Two qubits with XX coupling, and two modes with bond and rotating-wave coupling

With Pauli matrices X, Y, Z and untruncated oscillators a and b, in units of a's quantum,
H = 0.25(Z₁ + Z₂) − 0.5X₁X₂ + a†a + 2b†b + 0.5X₁X₂(a + a†) + [(0.6X₁ − 0.6iY₁)b† + h.c.].
Bound the ground energy E from below, by sums of squares and by constraints on the ground state's moments.

Bounds are rounded outwards (lower ones down, upper ones up). Gaps and percentages come from the printed numbers, unless stated otherwise.

H is real and commutes with Z₁Z₂(−1)^(b†b). A Ritz state with up to 8 quanta gives E ≤ −1.09635299, which is S ≈ 0.389 below the uncoupled level at −0.707. Dropping the squares A†A with A = 0.5X₁X₂ + a and 2A†A with A = 0.3X₁ − 0.3iY₁ + b leaves −0.61 − 0.11Z₁ + 0.25Z₂ − 0.5X₁X₂, so E ≥ −1.2262, a gap of 0.33 S.

Any other squares A†A may be dropped too, if what remains acts on the qubits alone. Letting A combine a, a†, b, b† and qubit operators of the same symmetry gives −1.1372, closing 69% of that gap. Further terms in A, the best pair first, with the runners-up in brackets:
Z₁X₂b and Z₁X₂b†: −1.1130, 87% closed (in their place, the pair with Z₁X₂a would reach about −1.1130 and that with iY₁b −1.1157).
iZ₁Y₂b and iZ₁Y₂b†: −1.1036, 94% closed (in their place, the pair with iY₂b would reach about −1.1038 and that with X₂b −1.1047).
X₁X₂a and X₁X₂a†: −1.0996, 97% closed (in their place, the pair with X₂b would reach about −1.1005 and that with iY₂b −1.1007).
iY₂b and iY₂b†: −1.0979, 99% closed (in their place, the pair with X₁Z₂b would reach about −1.0982 and that with X₂b −1.0987).
Z₂a and Z₂a†: −1.09690, 99.6% closed (in their place, the pair with iY₁X₂a would reach about −1.09707 and that with Z₁a −1.09711).

Pruned and rounded, such a certificate is H = R + Σ Qᵢⱼvᵢ†vⱼ, with Q positive semidefinite and given by its lower triangle:
v = (Z₂, X₁X₂, iX₁Y₂, Y₁Y₂, a, a†, Z₁X₂b, iZ₁Y₂b, iZ₁Y₂b†),
Q = [0.204; 0.043, 0.261; −0.245, −0.108, 0.399; 0.013, 0.013, 0.11, 0.182; −0.048, 0.484, −0.064, 0.003, 0.987; 0.048, 0.016, −0.064, −0.003, 0, 0.013; 0, 0, 0, 0, 0, 0, 0.001; 0.082, −0.007, −0.511, −0.585, −0.019, 0.04, 0, 1.964; −0.082, −0.007, 0.089, −0.015, 0.04, −0.019, 0, 0, 0.035].
Expanding reproduces H's terms with oscillators, for example:
X₁b: 0.585 + 0.015 = 0.6
iY₁b: 0.511 + 0.089 = 0.6
X₁X₂a: 0.484 + 0.016 = 0.5
a†a: 0.987 + 0.013 = 1
b†b: 0.001 + 1.964 + 0.035 = 2
Z₂a: −0.048 + 0.048 = 0
iX₁Y₂a: 0.064 − 0.064 = 0
Y₁Y₂a: 0.003 − 0.003 = 0
iY₁Z₂b: −0.007 + 0.007 = 0
Z₁X₂b: 0.082 − 0.082 = 0
What remains is R = −1.094 + 0.03Z₁ + 0.034Z₂ − 0.01X₁X₂ + 0.026Z₁Z₂, whose lowest eigenvalue gives E ≥ −1.133. This short version closes 72% of the first gap.

Allowing every A that is linear in the oscillators is the same as minimizing ⟨H⟩ over moments of degree 2 with all ⟨A†A⟩ ≥ 0, and gives −1.09646. An eigenstate also has ⟨[H, O]⟩ = 0, which that optimum violates. Of the most violated cases, these four gain most, with shares from unrounded bounds:
[H, Z₂a] = −0.5iX₁Y₂ − Z₂a + iX₁Y₂a − i(X₁Y₂a² + X₁Y₂a†a) has the mean −0.0030. Imposed alone, it closes 3.0% of what is left.
[H, Z₁a] = −0.5iY₁X₂ − Z₁a + iY₁X₂a − 1.2(X₁ab − X₁b†a) − 1.2i(Y₁ab + Y₁b†a) − i(Y₁X₂a² + Y₁X₂a†a) has the mean 0.0025. Imposed alone, it closes 1.5% of what is left.
[H, iX₁Y₂a] = −0.5Z₂ + Z₂a + 0.5(X₁X₂a − Y₁Y₂a) − iX₁Y₂a − Z₂a² − Z₂a†a + 1.2i(Z₁Y₂ab − Z₁Y₂b†a) has the mean 0.0029. Imposed alone, it closes 1.1% of what is left.
[H, iY₁X₂a] = −0.5Z₁ + Z₁a + 0.5(X₁X₂a − Y₁Y₂a) − iY₁X₂a − Z₁a² − Z₁a†a − 1.2(Z₁X₂ab + Z₁X₂b†a) has the mean −0.0029. Imposed alone, it closes 1.0% of what is left.
A ground state has ⟨O†[H, O]⟩ ≥ 0 as well, since O cannot lower its energy. The cases that limit the fourth moments are
O = a²: ⟨X₁X₂a†²a + 2a†²a²⟩ ≤ 0.
O = ab: ⟨0.6X₁a†b†a − 0.6iY₁a†b†a + 0.5X₁X₂a†b†b + 3a†b†ab⟩ ≤ 0.
O = b²: ⟨1.2X₁b†²b − 1.2iY₁b†²b + 4b†²b²⟩ ≤ 0.

In the table O runs over the products whose commutator fits the degree, and ⟨Oᵢ†[H, Oⱼ]⟩ is a positive matrix.
constraints | moments | lower bound | gap/S | time
degree 2: squares | 65 | −1.09646 | 2.8e-4 | 20 ms
and [H, O] | 65 | −1.096415 | 1.6e-4 | 10 ms
and O†[H, O] | 65 | −1.096415 | 1.6e-4 | 30 ms
degree 4: squares alone | 291 | −1.09646 | 2.8e-4 | 0.1 s
and O†[H, O] for O = a², ab, b² | 291 | −1.0963554 | 6.2e-6 | 0.1 s
and [H, O] | 291 | −1.0963544 | 3.6e-6 | 0.2 s
and O†[H, O] | 291 | −1.09635300* | 2.6e-8 | 0.8 s
*Proved, but the solver was too inaccurate to tell whether these constraints give more.
Squares of degree 4 alone gain nothing, as their quartic terms cannot cancel. The solver's residuals are bounded with the ground state's ‖aᵏψ‖ ≤ 0.5ᵏ and ‖bᵏψ‖ ≤ 0.6ᵏ, which follow from taking those powers for O. Maximizing ⟨H⟩ under the last row's constraints gives E ≤ −1.0963528 with no trial state.

With ⟨H⟩ held below the Ritz bound, the sixth row encloses these moments of the equal mixture of ground states:
moment | first row's optimum (uncertified) | proved
⟨Z₁⟩ | 0.178 | [0.1782, 0.1783]
⟨Z₂⟩ | −0.436 | [−0.4362, −0.4361]
⟨X₁X₂⟩ | 0.847 | [0.8476, 0.8478]
⟨X₁b⟩ | −0.344 | [−0.3443, −0.3442]
⟨iY₁b⟩ | −0.233 | [−0.2325, −0.2324]
⟨X₁X₂a⟩ | −0.411 | [−0.4108, −0.4107]
⟨a²⟩ | 0.206 | [0.2053, 0.2054]
⟨a†a⟩ | 0.191 | [0.1905, 0.1907]
⟨b†b⟩ | 0.152 | [0.1520, 0.1521]